Weighted cluster bounds for the periodic Anderson model on the anisotropic triangular lattice at n = 11/4

Spin-½ electrons move on an infinite two-dimensional lattice. Each site i also has a second orbital, labelled i′. The bond vectors, in the lattice basis, are of two types:
  α (sides): (1,0), (0,1), with t = 1
  β (one diagonal): (1,1), with t = 0.7
Each site has six bonds.

  H = −Σ_bonds t T_ij + Σ_sites [U₂ d_i′ + ε′ n_i′ − v T_ii′],

with T_ij = Σ_σ (c†_iσ c_jσ + h.c.), n_i = n_i↑ + n_i↓ and d_i = n_i↑ n_i↓. Here U₂ = 6, ε′ = −1.5 and v = 1. There are n = 11/4 electrons per site, and e is the ground-state energy per site. How well do clusters of 2 to 4 sites, and stars, bound e from below?

Bounds are rounded outwards (lower ones down, upper ones up), and levels are rounded down unless marked “about”. Unless stated otherwise, gaps and percentages come from the printed numbers.

Single bonds. Sharing each site's terms equally among its bonds writes H − μ Σ (n_i + n_i′), with μ = 4.4, as a sum of two-site operators h.
  α, 2 per cell: h = −T_12 − (1/6)(T_11′ + T_22′) + (d_1′ + d_2′) − (59/60)(n_1′ + n_2′) − (11/15)(n_1 + n_2). With N = 0 to 8 electrons the lowest levels are 0, −163/120 − (1/24)√97 ≥ −1.7688, −3.5369, −4.5325, −5.4738, −5.5620, −5.5589, −313/60 and −73/15.
  β, 1 per cell: h = −0.7 T_12 − (1/6)(T_11′ + T_22′) + (d_1′ + d_2′) − (59/60)(n_1′ + n_2′) − (11/15)(n_1 + n_2). The levels are 0, −29/24 − (1/120)√1129 ≥ −1.4884, −2.9744, −3.9688, −4.8862, −5.0945, −5.1486, −583/120 − (1/120)√409 ≥ −5.0269 and −73/15.
A cell has ⟨Σ (n_i + n_i′)⟩ = 2.75, so e ≥ 2 × (−5.562) − 5.1486 + 4.4 × 2.75 = −4.1726.

Stars. Give each site its own terms, with μ = 2.5, and half of each of its bonds. Its neighbours then enter through a single orbital 2, with hopping ½√(Σt²).
  Σt² = 4 × 1² + 2 × 0.7², so h = −√1.245 T_12 − T_11′ + 6 d_1′ − 4 n_1′ − 2.5 n_1, with lowest levels 0, −4.5598, −8.0415, −10.0579, −9.7880, −9.2391 and −7 for N = 0 to 6.
So e ≥ −10.0579 + 2.5 × 2.75 = −3.1829.

Upper bounds come from trial states. Uncorrelated sites, filled at random so as to minimize just the on-site terms, have energy about −1.9390. A Hartree–Fock state (local spins up to 0.46 per orbital, a net spin of 0.41 per site) gives e ≤ −2.4069. Separate strips holding 2/3 of the bonds, in matrix-product states of bond dimension 50, give e ≤ −2.3517. A gap is the distance from a lower bound to −2.4069, relative to the energy −1.9390 + 2.4069 = 0.4679 gained over the uncorrelated sites.

Anderson's clusters. Averaging a ground state over the lattice's symmetries keeps its energy and gives equivalent terms equal means. So if a cluster operator h has the same total coefficient, for each type of term, as one cell of H − μ Σ (n_i + n_i′), then e − 2.75μ = ⟨h⟩, which is at least the lowest level λ of h over all sectors of particle number and Sᶻ. Each bound has its own best μ, and a cluster's means refer to a mixture of the lowest states of h with the right density. The table gives the lower bound on e when each total is shared equally, and when the shares are optimized. Sites are named by position, so 10 is the site at (1,0).
row | sites | shape | bonds | largest sector | equal weights | optimized | gap | seconds
(a) | 00 01 11 | triangle | 2α 1β | 400 | −2.8044 | −2.7377 | 71% | 0.2
(b) | 00 01 10 11 | two triangles | 4α 1β | 4900 | −2.6935 | −2.6676 | 56% | 3

Number the sites as listed, from 1. Row (a) has bonds α 12 23, β 13. Its optimized weights, at μ = 3.49, round to
  h = −0.48(T_11′ + T_33′)/2 − 0.52 T_22′ − 2(T_12 + T_23)/2 − 0.7 T_13 + 2.81(d_1′ + d_3′)/2 + 3.19 d_2′ − 2.34(n_1′ + n_3′)/2 − 2.65 n_2′ − 1.84(n_1 + n_3)/2 − 1.65 n_2.
With 0, 1, 2, … electrons the lowest levels are about 0.00, −3.29, −6.52, −8.88, −10.10, −11.29, −11.82, −12.18, −12.335, −12.335, −12.02, −11.68, −10.96. The proved minimum gives e ≥ −12.3354 + 3.49 × 2.75 = −2.7379. A separate certificate, not shown, has less rounded coefficients, and its own minimum over all particle numbers gives −2.7377.

Row (b) has bonds α 12 13 24 34, β 14. In its certificate, at μ = 3.04, h is the sum over rows of the coefficient times the average of the operators.
operators | equal share | mean at equal shares (uncertified) | optimized coefficient, rounded
T_ii′, total −1:
  T_11′, T_44′ | 1/2 | 1.01 | −0.33
  T_22′, T_33′ | 1/2 | 0.64 | −0.67
d_i′, total 6:
  d_1′, d_4′ | 1/2 | 0.17 | 2.11
  d_2′, d_3′ | 1/2 | 0.11 | 3.89
n_i′, total −4.54:
  n_1′, n_4′ | 1/2 | 1.15 | −1.51
  n_2′, n_3′ | 1/2 | 1.10 | −3.03
n_i, total −3.04:
  n_1, n_4 | 1/2 | 1.49 | −1.53
  n_2, n_3 | 1/2 | 1.76 | −1.51
The terms that leave no choice add −2(T_12 + T_13 + T_24 + T_34)/4 − 0.7 T_14.
The levels are about 0.00, −2.24, −4.47, −6.10, −7.61, −8.52, −9.31, −10.07, −10.67, −10.86, −11.016, −11.028, −10.95, −10.62, −10.26, −9.73, −9.16. The proved minimum gives e ≥ −11.0276 + 3.04 × 2.75 = −2.6676. Equal weights let ⟨T_11′⟩ exceed ⟨T_22′⟩ by 0.37, and the optimum brings both to about 0.80.

Reweighting (b) gains 0.0259, or 9.0% of its gap at equal weights. By the unrounded bounds of separate runs, reweighting only T_ii′ gives 88% of that gain, only n_i′ with n_i gives 88% and only d_i′ gives 25%. Reweighting all but T_ii′ gives 89%, all but n_i′ with n_i gives 88% and all but d_i′ gives 94%.

The gap 0.2607 of (b) splits among the terms of H by the difference of their uncertified means:
term | coefficient per site | mean in the bound | in the best trial state | part of the gap
T_ii′ | −1 | 0.7986 | 0.5505 | 0.2481
T_ij on α bonds | −2 | 0.4234 | 0.3304 | 0.1860
T_ij on β bonds | −0.7 | 0.1571 | −0.0035 | 0.1124
d_i′ | 6 | 0.1259 | 0.0627 | −0.3792
n_i′ | −1.5 | 1.1117 | 1.0494 | 0.0935
These approximate parts add up to 0.2608.

Result: −2.6676 ≤ e ≤ −2.4069, a gap of 56%. The lower bound comes from row (b), as worked above.